Density-matrix bounds for xenon trioxide (XeO₃) along its umbrella motion at Xe, (6e, 6o)

The model geometry is C3v, with these bond lengths in Å: each Xe–O 1.75. Angle: O1–Xe–O2 107°. The three bonds of Xe make equal angles θ with a plane through it, and are tilted rigidly, at fixed azimuths, to θ = 10°, 15°, 20°, 25°, 30° and 40°. At each point H is the Coulomb Hamiltonian of 6 electrons in the 6 natural orbitals of a ¹A′ CASSCF/def2-SVP (core potential on Xe) solution, with 22 inner orbitals (14 a′, 8 a″) kept full. This finite model is defined by its integrals in double precision, and its lower bounds say nothing about the continuum.

Orbitals at 20° (Cs labels; main atomic weights):
1 (a′): nonbonding; O 2p 51%, Xe 5p 42%
2 (a′): σ(Xe–O1); O1 2p 45%, O2/O3 2p 30%
3 (a″): σ(Xe–O2, Xe–O3); O2/O3 2p 69%, Xe 5p 21%
4 (a′): σ*(Xe–O); O 2p 55%, Xe 5p 22%
5 (a′): σ*(Xe–O1); Xe 5p 44%, O1 2p 22%, non-valence 10%
6 (a″): σ*(Xe–O2, Xe–O3); Xe 5p 44%, O2/O3 2p 36%, non-valence 10%

E(θ) is H's lowest singlet eigenvalue, in millihartree (mEh) from −552.176 hartree. The correlation energy will mean its depth below the restricted Hartree–Fock solution of H that is reached from Φ, the closed-shell determinant of these orbitals with most weight in that state. How do the lower bounds hold up along this path, and do MP2 or coupled cluster fall below them?

Energy bounds are rounded outwards (lower ones down, upper ones up), and MP2, CCSD and CCSD(T) energies towards E. The bounds' gaps, and the percentages that follow, come from the printed numbers.

⟨H⟩ is linear in the one- and two-electron density matrices (the moments), so its minimum under conditions that every state obeys is a lower bound, here certified in interval arithmetic. The minimizing moments are called the optimum. With annihilators a, occupations n = a†a and their total N, ⟨B†B⟩ ≥ 0 for any linear combination B of monomials aa (D), a†a† (Q) or a†a (G). For aaa (T1) or a†aa (T2), the three-electron terms cancel in ⟨B†B + BB†⟩ ≥ 0. The moments are spin-invariant, and obey the sum rules ⟨X(N − 6)⟩ = ⟨XS_z⟩ = 0 for X = 1 or a†a.

Full CI gives the trial state Ψ (¹A′), which is numerically exact, so the gaps below are the lower bounds' own slack.
θ | natural occupations | weight of Φ | correlation energy | E ≤
10° | 1.98 1.93 1.93 0.11 0.03 0.03 | 0.92 | 83.4 | −41.904
15° | 1.97 1.94 1.94 0.08 0.03 0.03 | 0.93 | 76.2 | −62.240
20° | 1.97 1.95 1.95 0.06 0.03 0.03 | 0.94 | 72.7 | −72.597
25° | 1.96 1.95 1.95 0.05 0.05 0.04 | 0.93 | 73.3 | −72.787
30° | 1.95 1.95 1.94 0.06 0.06 0.03 | 0.92 | 79.0 | −61.893
40° | 1.93 1.93 1.90 0.10 0.10 0.03 | 0.88 | 99.4 | 5.299

Lower bounds, with each gap as a share of the correlation energy:
θ | DQ | DQG | DQG+T1 | DQG+T1+T2
10° | −89.8 (57%) | −46.35 (5.3%) | −42.626 (0.87%) | −41.947 (0.052%)
15° | −100.1 (50%) | −64.50 (3.0%) | −62.668 (0.56%) | −62.261 (0.028%)
20° | −140.8 (94%) | −73.797 (1.7%) | −72.795 (0.27%) | −72.605 (0.011%)
25° | −124.9 (71%) | −73.968 (1.6%) | −72.841 (0.074%) | −72.790 (0.0041%)
30° | −103.1 (52%) | −62.918 (1.3%) | −62.034 (0.18%) | −61.899 (0.0076%)
40° | −87.6 (93%) | 2.81 (2.5%) | 4.578 (0.73%) | 5.258 (0.041%)
mean seconds | 0.08 | 0.2 | 0.3 | 1.0

Next is the DQG optimum, uncertified. An eigenvalue is the least value of a condition's mean square over B with coefficients of norm 1 (– if above −10⁻⁵).
θ | DQG gap | largest difference from Ψ's occupations | T1 eigenvalue | T2 eigenvalue | gap closed by T1
10° | 4.446 | 0.0070 | −0.0054 | −0.0087 | 84%
15° | 2.26 | 0.0024 | −0.0030 | −0.0048 | 81%
20° | 1.200 | 0.0036 | −0.0038 | −0.0078 | 84%
25° | 1.181 | 0.0025 | −0.0047 | −0.010 | 95%
30° | 1.025 | 0.0017 | −0.0025 | −0.0043 | 86%
40° | 2.489 | 0.0033 | −0.0062 | −0.0093 | 71%

At 10°, where the DQG gap is largest in mEh, Ψ has the leading weights |222000⟩ 0.920, |220200⟩ 0.016, |202200⟩ 0.016 (digits are occupations of that point's natural orbitals, in order). The DQG optimum violates T2, for example on orbitals 4 [σ*(Xe–O)], 5 [σ*(Xe–O1)] and 6 [σ*(Xe–O2, Xe–O3)]. Take B₁ = a†₆↓a₅↑a₄↑ and B₂ = a†₅↓a₆↑a₄↑ (braces are anticommutators).
rounded mean of | Ψ | DQG
{B₁†, B₁} = n₄↑n₅↑(1−n₆↓) + (1−n₄↑)(1−n₅↑)n₆↓ = n₆↓ + n₄↑n₅↑ − n₄↑n₆↓ − n₅↑n₆↓ | 0.0044 | 0.0002
{B₂†, B₂} = n₄↑(1−n₅↓)n₆↑ + (1−n₄↑)n₅↓(1−n₆↑) | 0.0044 | 0.0002
{B₁†, B₂} = −[n₄↑ + (1−n₄↑)]a†₅↑a†₅↓a₆↓a₆↑ = −a†₅↑a†₅↓a₆↓a₆↑ | −0.0019 | −0.0034
In the last column the cross term's size exceeds the Cauchy–Schwarz limit √(0.0002×0.0002) = 0.0002. For B = B₁ + B₂, ⟨B†B + BB†⟩ = 0.0002 + 0.0002 − 2×0.0034 = −0.0064, against 0.0050 in Ψ. Alone, this 2×2 block gives E ≥ −46.23, closing 2.7% of the gap.

That optimum also violates T1, for example on orbitals 1 [σ(Xe–O)], 2 [σ(Xe–O1)], 3 [σ(Xe–O2, Xe–O3)], 4 [σ*(Xe–O)] and 6 [σ*(Xe–O2, Xe–O3)]. Take B₁ = a₄↓a₂↑a₁↑ and B₂ = a₆↓a₃↑a₂↑.
rounded mean of | Ψ | DQG
{B₁†, B₁} = n₁↑n₂↑n₄↓ + (1−n₁↑)(1−n₂↑)(1−n₄↓) = 1 − n₁↑ − n₂↑ − n₄↓ + n₁↑n₂↑ + n₁↑n₄↓ + n₂↑n₄↓ | 0.0242 | 0.0305
{B₂†, B₂} = n₂↑n₃↑n₆↓ + (1−n₂↑)(1−n₃↑)(1−n₆↓) | 0.0037 | 0.0007
{B₁†, B₂} = −[n₂↑ + (1−n₂↑)]a†₁↑a†₄↓a₆↓a₃↑ = −a†₁↑a†₄↓a₆↓a₃↑ | −0.0085 | −0.0099
In the last column the cross term's size exceeds the Cauchy–Schwarz limit √(0.0305×0.0007) = 0.0046. For B = B₁ + 3B₂, ⟨B†B + BB†⟩ = 0.0305 + 9×0.0007 − 6×0.0099 = −0.0226, against 0.0065 in Ψ. Alone, this 2×2 block gives E ≥ −46.24, closing 2.5% of the gap.

At 20°, Ψ has the leading weights |222000⟩ 0.937, |112110⟩ 0.0083, |121101⟩ 0.0083. The DQG optimum violates T1, for example on orbitals 1 [nonbonding], 2 [σ(Xe–O1)], 4 [σ*(Xe–O)] and 5 [σ*(Xe–O1)]. Take B₁ = a₄↓a₂↑a₁↑ and B₂ = a₅↓a₂↑a₁↑.
rounded mean of | Ψ | DQG
{B₁†, B₁} = n₁↑n₂↑n₄↓ + (1−n₁↑)(1−n₂↑)(1−n₄↓) = 1 − n₁↑ − n₂↑ − n₄↓ + n₁↑n₂↑ + n₁↑n₄↓ + n₂↑n₄↓ | 0.0107 | 0.0105
{B₂†, B₂} = n₁↑n₂↑n₅↓ + (1−n₁↑)(1−n₂↑)(1−n₅↓) | 0.0033 | 0.0005
{B₁†, B₂} = [n₁↑n₂↑ − (1−n₁↑)(1−n₂↑)]a†₄↓a₅↓ = −(1 − n₁↑ − n₂↑)a†₄↓a₅↓ | 0.0057 | 0.0045
In the last column the cross term's size exceeds the Cauchy–Schwarz limit √(0.0105×0.0005) = 0.0023. For B = B₁ − 2B₂, ⟨B†B + BB†⟩ = 0.0105 + 4×0.0005 − 4×0.0045 = −0.0055, against 0.0011 in Ψ. Alone, this 2×2 block gives E ≥ −73.784, closing 1.1% of the gap.

That optimum also violates T2, for example on orbitals 4 [σ*(Xe–O)], 5 [σ*(Xe–O1)] and 6 [σ*(Xe–O2, Xe–O3)]. Take B₁ = a†₄↓a₆↑a₅↑ and B₂ = a†₆↓a₅↑a₄↑.
rounded mean of | Ψ | DQG
{B₁†, B₁} = (1−n₄↓)n₅↑n₆↑ + n₄↓(1−n₅↑)(1−n₆↑) = n₄↓ − n₄↓n₅↑ − n₄↓n₆↑ + n₅↑n₆↑ | 0.0141 | 0.0204
{B₂†, B₂} = n₄↑n₅↑(1−n₆↓) + (1−n₄↑)(1−n₅↑)n₆↓ | 0.0075 | 0.0041
{B₁†, B₂} = [n₅↑ + (1−n₅↑)]a†₆↑a†₆↓a₄↓a₄↑ = a†₆↑a†₆↓a₄↓a₄↑ | 0.0084 | 0.0107
In the last column the cross term's size exceeds the Cauchy–Schwarz limit √(0.0204×0.0041) = 0.0091. For B = B₁ − 2B₂, ⟨B†B + BB†⟩ = 0.0204 + 4×0.0041 − 4×0.0107 = −0.0060, against 0.0105 in Ψ. Alone, this 2×2 block gives E ≥ −73.795, closing 0.2% of the gap.

At 40°, Ψ has the leading weights |222000⟩ 0.885, |202020⟩ 0.014, |022200⟩ 0.014. The DQG optimum violates T1, for example on orbitals 1 [σ(Xe–O1)], 3 [π*(Xe–O)], 4 [σ*(Xe–O1)] and 6 [partly outer]. Take B₁ = a₆↑a₄↑a₃↓ and B₂ = a₆↑a₄↑a₁↓.
rounded mean of | Ψ | DQG
{B₁†, B₁} = n₃↓n₄↑n₆↑ + (1−n₃↓)(1−n₄↑)(1−n₆↑) = 1 − n₃↓ − n₄↑ − n₆↑ + n₃↓n₄↑ + n₃↓n₆↑ + n₄↑n₆↑ | 0.0203 | 0.0209
{B₂†, B₂} = n₁↓n₄↑n₆↑ + (1−n₁↓)(1−n₄↑)(1−n₆↑) | 0.0073 | 0.0026
{B₁†, B₂} = [n₄↑n₆↑ − (1−n₄↑)(1−n₆↑)]a†₃↓a₁↓ = −(1 − n₄↑ − n₆↑)a†₃↓a₁↓ | −0.0116 | −0.0093
In the last column the cross term's size exceeds the Cauchy–Schwarz limit √(0.0209×0.0026) = 0.0074. For B = B₁ + 2B₂, ⟨B†B + BB†⟩ = 0.0209 + 4×0.0026 − 4×0.0093 = −0.0059, against 0.0031 in Ψ. Alone, this 2×2 block, the better of two tried, gives E ≥ 2.84, closing 1.2% of the gap.

MP2, CCSD (iterated from the CISD amplitudes) and CCSD(T) are floating-point values for the same H, on the restricted Hartree–Fock solution that Φ relaxes to.
θ | HOMO–LUMO gap (hartree) | MP2 | CCSD | CCSD(T)
10° | 0.64 | −10.2 | −40.87 | −41.61
15° | 0.71 | −33.8 | −61.52 | −62.02
20° | 0.81 | −46.2 | −72.29 | −72.485
25° | 0.79 | −45.5 | −72.758 | −72.781
30° | 0.69 | −31.6 | −61.858 | −61.889
40° | 0.57 | 44.5 | 5.92 | 5.56
All the values shown lie above the upper bounds, and so above E.

One point's lower bound and another's upper bound enclose E(10°) − E(25°), which the trial energies put at 30.883.
conditions | at least | at most | width over that
DQG | −46.35 − (−72.787) = 26.437 | −41.904 − (−73.968) = 32.064 | 18%
DQG+T1 | −42.626 − (−72.787) = 30.161 | −41.904 − (−72.841) = 30.937 | 2.5%
DQG+T1+T2 | −41.947 − (−72.787) = 30.84 | −41.904 − (−72.790) = 30.886 | 0.15%
DQG+T1+T2 proves that 25° is the lowest of these points in this orbital space, whereas DQG+T1 cannot rule out 20°.